Sums of squares for a spin-½ chain of period two with YXY, YY and Z terms

Each cell n ∈ ℤ has two spins ½, with Pauli matrices (Xₙ, Yₙ, Zₙ) and (X′ₙ, Y′ₙ, Z′ₙ), and

H = Σₙ [YₙX′ₙYₙ₊₁ + 0.25 Y′ₙYₙ₊₁ − 1.5 YₙY′ₙ + Zₙ].

Bound the ground-state energy per cell, e, by writing H as a constant plus squares.

Bounds are rounded outwards (lower ones down, upper ones up), but values after ≈ are rounded to the nearest. Gaps come from the printed numbers.

Term by term, e ≥ −3.75. Anticommuting terms do better: (Y₁X′₁Y₂ − 1.5Y₁Y′₁ + Z₁)² = 4.25, which leaves 0.25Y′₁Y₂, so e ≥ −√4.25 − 0.25 ≥ −2.312.

A square A†A has a nonnegative mean, and a Pauli string's lies in [−1, 1]. Write ≃ for equality once summed over translates.
A = 9 + 4Z₁ − 7Y₁Y′₁ + 4Y₁X′₁Y₂ has A†A = 162 + 72Z₁ − 126Y₁Y′₁ + 72Y₁X′₁Y₂.
B = 9 + 4Z₂ + 7Y′₁Y₂ + 4Y₁X′₁Y₂ has B†B = 162 + 72Z₂ + 126Y′₁Y₂ + 72Y₁X′₁Y₂ ≃ 162 + 72Z₁ + 126Y′₁Y₂ + 72Y₁X′₁Y₂.
The summand of H is then ≃ (1/84) A†A + (1/504) B†B − 9/4, so e ≥ −9/4 ≈ −2.2500.

Matrix-product states of bond dimension χ give e ≤ −2.210 (χ = 2) and −2.2271 (χ = 4 to 32). From its unrounded means, the best has ⟨A†A⟩ = 1.6424 and ⟨B†B⟩ = 1.64. With their weights these contribute 0.0196 + 0.0033 = 0.0229, which up to rounding is its excess over −9/4. The best product state found has −2.2110, which puts the correlation energy at about 0.0161. Gaps to −2.2271 below are fractions of that.

A semidefinite program finds the best squares built from all strings, of limited length, in a window of sites (ordered 1, 1′, 2, …), with leftover terms of H bounded by their size:

most factors | most sites spanned | window | strings | e ≥ | gap | time
1 | 1 | 4 | 13 | −3.016 | 49× | 0.02 s
1 | 1 | 12 | 37 | −3.016 | 49× | 0.03 s
2 | 2 | 4 | 40 | −2.25001 | 142% | 0.03 s
2 | 2 | 10 | 112 | −2.2343 | 45% | 0.2 s
2 | 3 | 6 | 100 | −2.2314 | 27% | 0.1 s
3 | 3 | 4 | 112 | −2.25001 | 142% | 0.09 s
3 | 3 | 6 | 208 | −2.2296 | 16% | 0.8 s
2 | 3 | 10 | 184 | −2.2303 | 20% | 1 s
3 | 4 | 6 | 397 | −2.2296 | 16% | 4 s

So −2.2296 ≤ e ≤ −2.2271. The lower bound comes from the row (3, 4, 6), by a separate certificate that is not printed. The row (2, 3, 6) falls from −2.2314 to −2.2318 when the squares may not use Yₙ anywhere, −2.2317 without Xₙ, −2.2317 without YₙY′ₙ, −2.2317 without Y′ₙ, −2.2317 without X′ₙYₙ₊₁, −2.2316 without Y′ₙYₙ₊₁, −2.2316 without the identity and −2.2315 without ZₙX′ₙ. Other strings, which it uses no more than these, were not tested.

uncertified mean | best row's optimum | trial state
YₙX′ₙYₙ₊₁ | −0.416 | −0.411
Y′ₙYₙ₊₁ | −0.798 | −0.803
YₙY′ₙ | 0.798 | 0.803
Zₙ | −0.416 | −0.411